Ising model on the lattice of coupled ladders, with J₁, J₁′, J₂, J₃ and J₄

The infinite lattice of coupled ladders has sites (0,0), (3,0), repeated with periods (0,3) and (7,0), with metric R² = x² + y². Each site has a spin σ = ±1, and H = Σ J σᵢσⱼ, counting each pair once, with couplings labelled by symmetry class.

class | R² | example | pairs per site
1 | 9 | (0,0) to (0,3) | 1
1′ | 9 | (0,0) to (3,0) | 1/2
2 | 16 | (−4,0) to (0,0) | 1/2
3 | 18 | (0,0) to (3,3) | 1
4 | 25 | (−4,0) to (0,3) | 1

Bound the ground-state energy per site, E₀, for (J₁, J₁′, J₂, J₃, J₄) = (3, 1, −1, 1, −1), (−4, 3, 3, −2, −1) and (−4, −3, 1, 1, −2).

With spatial averages C = ⟨σᵢσⱼ⟩, the energy per site is E = J₁C₁ + (1/2)J₁′C₁′ + (1/2)J₂C₂ + J₃C₃ + J₄C₄. An inequality that holds in every state of a small cluster can be averaged over all the cluster's symmetry images. That makes it a linear constraint on these moments in any configuration, periodic or not. Below, a, b, c, … are the values on a cluster's sites, in order, and brackets give the classes of their pairs. Each step adds a constraint that the last optimum violates, and minimizes E again. The steps were picked from a wider search, with the final certificate known.

For (3, 1, −1, 1, −1), E = 3C₁ + (1/2)C₁′ − (1/2)C₂ + C₃ − C₄. Term by term, E ≥ −6 at the moments (C₁, C₁′, C₂, C₃, C₄) = (−1, −1, 1, −1, 1).
On the right triangle a (−4,0), b (0,0), c (0,3) [bc in class 1; ab in 2; ac in 4], ⟨(b+c−a)²⟩ = 3 + 2C₁ − 2C₂ − 2C₄ ≥ 1, as the sum is odd, so L₁ = 1 + C₁ − C₂ − C₄ ≥ 0. It was −2 at the last optimum; now linear programming gives E ≥ −5 at (−1, −1, −1, −1, 1).
On the right triangle a (0,0), b (3,0), c (0,3) [ac in 1; ab in 1′; bc in 3], (a+b+c)² ≥ 1 gives L₂ = 1 + C₁ + C₁′ + C₃ ≥ 0. It was −2; now E ≥ −4 at (−1, 1, −1, −1, 1).
The certificate is E + 4 = (1/2)L₁ + (1/2)L₂ + 2(1 + C₁) + (1/2)(1 + C₃) + (1/2)(1 − C₄), in which no term is negative. From above, a search of periodic cells suggests σ = −1 only where x + 7y ≡ 0, 3 mod 14 (4-site cell). Per cell 4 of 4, 0 of 2, 2 of 2, 4 of 4 and 0 of 4 pairs are antiparallel, which matches the optimum, so E₀ = −4.
Relative to the ordering energy (a uniformly random configuration’s energy minus this one’s), 4, the gap went 50%, 25%, 0, and dropping one constraint reopens it to 25% (L₁) or 25% (L₂). For general couplings the multipliers are −J₂/2 on L₁, J₁′/2 on L₂, (2J₁ − J₁′ + J₂)/2 on (1 + C₁), (2J₃ − J₁′)/2 on (1 + C₃) and (J₂ − 2J₄)/2 on (1 − C₄). Varying J₃ alone, the proof holds for J₃ ≥ 1/2. Below 1/2 the structure is beaten by σ = −1 only where 2x + 7y ≡ 0, 13 mod 14 (4-site cell), with moments (−1, −1, −1, 1, 1).

For (−4, 3, 3, −2, −1), E = −4C₁ + (3/2)C₁′ + (3/2)C₂ − 2C₃ − C₄. With L₁ and L₂, E ≥ −10 at (1, −1, −1, 1, 1).
On the sites of L₂, (a+b−c)² ≥ 1 gives L₃ = 1 − C₁ + C₁′ − C₃ ≥ 0. It was −2; now E ≥ −7 at (1, 1, −1, 1, 1).
On the sites of L₁, (a+b−c)² ≥ 1 gives L₄ = 1 − C₁ + C₂ − C₄ ≥ 0. It was −2; now E ≥ −5 at (1, 1, −1, 1, −1).
The certificate is E + 5 = (3/2)L₃ + L₄ + (3/2)(1 − C₁) + (1/2)(1 + C₂) + (1/2)(1 − C₃). Take σ = −1 only where x ≡ 0, 3 mod 14 (4-site cell). Per cell 0 of 4, 0 of 2, 2 of 2, 0 of 4 and 4 of 4 pairs are antiparallel, which matches the optimum, so E₀ = −5.
Relative to the ordering energy, 5, the gap went 100%, 40%, 0, and dropping one constraint reopens it to 60% (L₃) or 40% (L₄). The simpler choice of σ = −1 only where x ≡ 0 mod 7 (2-site cell) has moments (1, −1, −1, −1, −1), so the certificate's nonzero term is 1 − C₃ = 2, and it lies (1/2)·2 = 1 above the lower bound.

For (−4, −3, 1, 1, −2), E = −4C₁ − (3/2)C₁′ + (1/2)C₂ + C₃ − 2C₄. With L₁ to L₄, E ≥ −8 at (1, 1, 1, −1, 1).
On the sites of L₂, (b+c−a)² ≥ 1 gives L₅ = 1 − C₁ − C₁′ + C₃ ≥ 0. It was −2; now E ≥ −6 at (1, 1, 1, 1, 1).
The certificate is E + 6 = (1/2)L₄ + L₅ + (5/2)(1 − C₁) + (1/2)(1 − C₁′) + (3/2)(1 − C₄). Take σ = +1 everywhere. Per cell 0 of 2, 0 of 1, 0 of 1, 0 of 2 and 0 of 2 pairs are antiparallel, which matches the optimum, so E₀ = −6.
Relative to the ordering energy, 6, the gap went 33%, 0, and dropping one constraint reopens it to 17% (L₄) or 33% (L₅). As C₃ = 1 + L₅ − (1 − C₁) − (1 − C₁′), and C₃ ≤ 1 always, any configuration within ε of E₀ has 1 − 2ε ≤ C₃ ≤ 1.

The searches whose results were kept took under 0.01 s, with candidate clusters and inequalities already listed.